Zero-energy scattering off a soft barrier

(a) In three dimensions H = −∇² + V (ħ²/2m = 1), with V = 12/r − 24 + 12r for r < 1 and V = 0 beyond. The regular zero-energy solution with ℓ = 0 has the radial part 1 − a/r outside. Enclose a.
(b) The regular zero-energy solution with ℓ = 1 has the radial part r(1 − a/r³) outside. The rest is as in (a).
(c) The regular zero-energy solution with ℓ = 2 has the radial part r²(1 − a/r⁵) outside. The rest is as in (a).

Bounds are rounded outwards (lower ones down, upper ones up). Gaps and percentages come from the rounded numbers as printed.

(a) Write that part as f. Then f + Kf = 1, where K takes each rⁿ in Vf to (n + 3 − rⁿ⁺²)/((n + 2)(n + 3)). K is positive for the product (f, g) = ∫Vfg r²dr, and a = (1, (1 + K)⁻¹1). The Born terms are mₖ = (1, Kᵏ1).

m₀ = (1, 1) = 6 − 8 + 3 = 1. As K ≥ 0, a ≤ 1.

K1 = 4 − 6r + 4r² − r³, so m₁ = (1, K1) = 24 − 56 + 60 − 36 + 12 − 12/7 = 16/7. Schwinger's a ≥ 2(1, g) − (g, (1 + K)g) with constant g gives a ≥ m₀²/(m₀ + m₁) = 1²/(23/7) = 7/23 > 0.3043.

m₂ = (K1, K1) = 96 − 320 + 540 − 576 + 416 − 1440/7 + 135/2 − 40/3 + 6/5 = 1187/210. The same step on m₀ − a = (1, K(1 + K)⁻¹1) gives a ≤ m₀ − m₁²/(m₁ + m₂) = 1 − (16/7)²/(1667/210) = 3989/11669 < 0.3419.

K²1 = 57/5 − 24r + 28r² − 20r³ + 9r⁴ − 12r⁵/5 + 2r⁶/7, so m₃ = (K1, K²1) = 1368/5 − 5112/5 + 2028 − 13476/5 + 13044/5 − 13332/7 + 37104/35 − 1340/3 + 972/7 − 11628/385 + 144/35 − 24/91 = 212932/15015. With g spanned by 1 and K1, the matrix of 1 + K is M = [[23/7, 1667/210], [1667/210, 39707/2002]], and b = (m₀, m₁) gives a ≥ b·M⁻¹b = 7/23 + (−629/4830)²/(13586323/20720700) > 0.3302.

So 0.3302 ≤ a ≤ 0.3419, a gap of 3.5% of a itself. Numerically (uncertified) a ≈ 0.33087. On the same scale the lower bounds 0.3043 and 0.3302 miss it by 8.0% and 0.20%, and the upper bounds 1.0000 and 0.3419 by 202% and 3.3%. The partial sums of the Born series Σ(−1)ᵏmₖ are 1.00, −1.29, 4.37 and −9.81, and it diverges, since its terms have begun to grow.

(b) Write that part as rf. Then f + Kf = 1, where K takes each rⁿ in Vf to ((n + 5)/3 − rⁿ⁺²)/((n + 2)(n + 5)). K is positive for the product (f, g) = (1/3)∫Vfg r⁴dr, and a = (1, (1 + K)⁻¹1).

m₀ = (1, 1) = 1 − 8/5 + 2/3 = 1/15. As K ≥ 0, a ≤ 1/15 < 0.06667.

K1 = 4/3 − 3r + 12r²/5 − 2r³/3, so m₁ = (1, K1) = 4/3 − 68/15 + 292/45 − 508/105 + 28/15 − 8/27 = 4/189. Schwinger's a ≥ 2(1, g) − (g, (1 + K)g) with constant g gives a ≥ m₀²/(m₀ + m₁) = (1/15)²/(83/945) = 21/415 > 0.05060.

m₂ = (K1, K1) = 16/9 − 416/45 + 2986/135 − 9896/315 + 12941/450 − 35008/2025 + 7472/1125 − 736/495 + 4/27 = 13897/1559250. The same step on m₀ − a = (1, K(1 + K)⁻¹1) gives a ≤ m₀ − m₁²/(m₁ + m₂) = 1/15 − (4/189)²/(46897/1559250) < 0.05178.

So 0.05060 ≤ a ≤ 0.05178, a gap of 2.3% of a itself. Numerically (uncertified) a ≈ 0.051627. On the same scale the lower bound misses it by 2.0%, and the upper bounds 0.06667 and 0.05178 by 29% and 0.30%. The partial sums of the Born series Σ(−1)ᵏmₖ are 0.0667, 0.0455 and 0.0544.

(c) Write that part as r²f. Then f + Kf = 1, where K takes each rⁿ in Vf to ((n + 7)/5 − rⁿ⁺²)/((n + 2)(n + 7)). K is positive for the product (f, g) = (1/5)∫Vfg r⁶dr, and a = (1, (1 + K)⁻¹1).

m₀ = (1, 1) = 2/5 − 24/35 + 3/10 = 1/70. As K ≥ 0, a ≤ 1/70 < 0.0142858.

K1 = 4/5 − 2r + 12r²/7 − r³/2, so m₁ = (1, K1) = 8/25 − 216/175 + 342/175 − 166/105 + 114/175 − 6/55 = 8/5775. Schwinger's a ≥ 2(1, g) − (g, (1 + K)g) with constant g gives a ≥ m₀²/(m₀ + m₁) = (1/70)²/(181/11550) = 33/2534 > 0.0130228.

m₂ = (K1, K1) = 32/125 − 192/125 + 3618/875 − 1136/175 + 39684/6125 − 56592/13475 + 1689/980 − 186/455 + 3/70 = 29/140140. The same step on m₀ − a = (1, K(1 + K)⁻¹1) gives a ≤ m₀ − m₁²/(m₁ + m₂) = 1/70 − (8/5775)²/(3347/2102100) < 0.0130805.

So 0.0130228 ≤ a ≤ 0.0130805, a gap of 0.44% of a itself. Numerically (uncertified) a ≈ 0.01307663. On the same scale the lower bound misses it by 0.41%, and the upper bounds 0.0142858 and 0.0130805 by 9.2% and 0.030%. The partial sums of the Born series Σ(−1)ᵏmₖ are 0.0143, 0.0129 and 0.0131.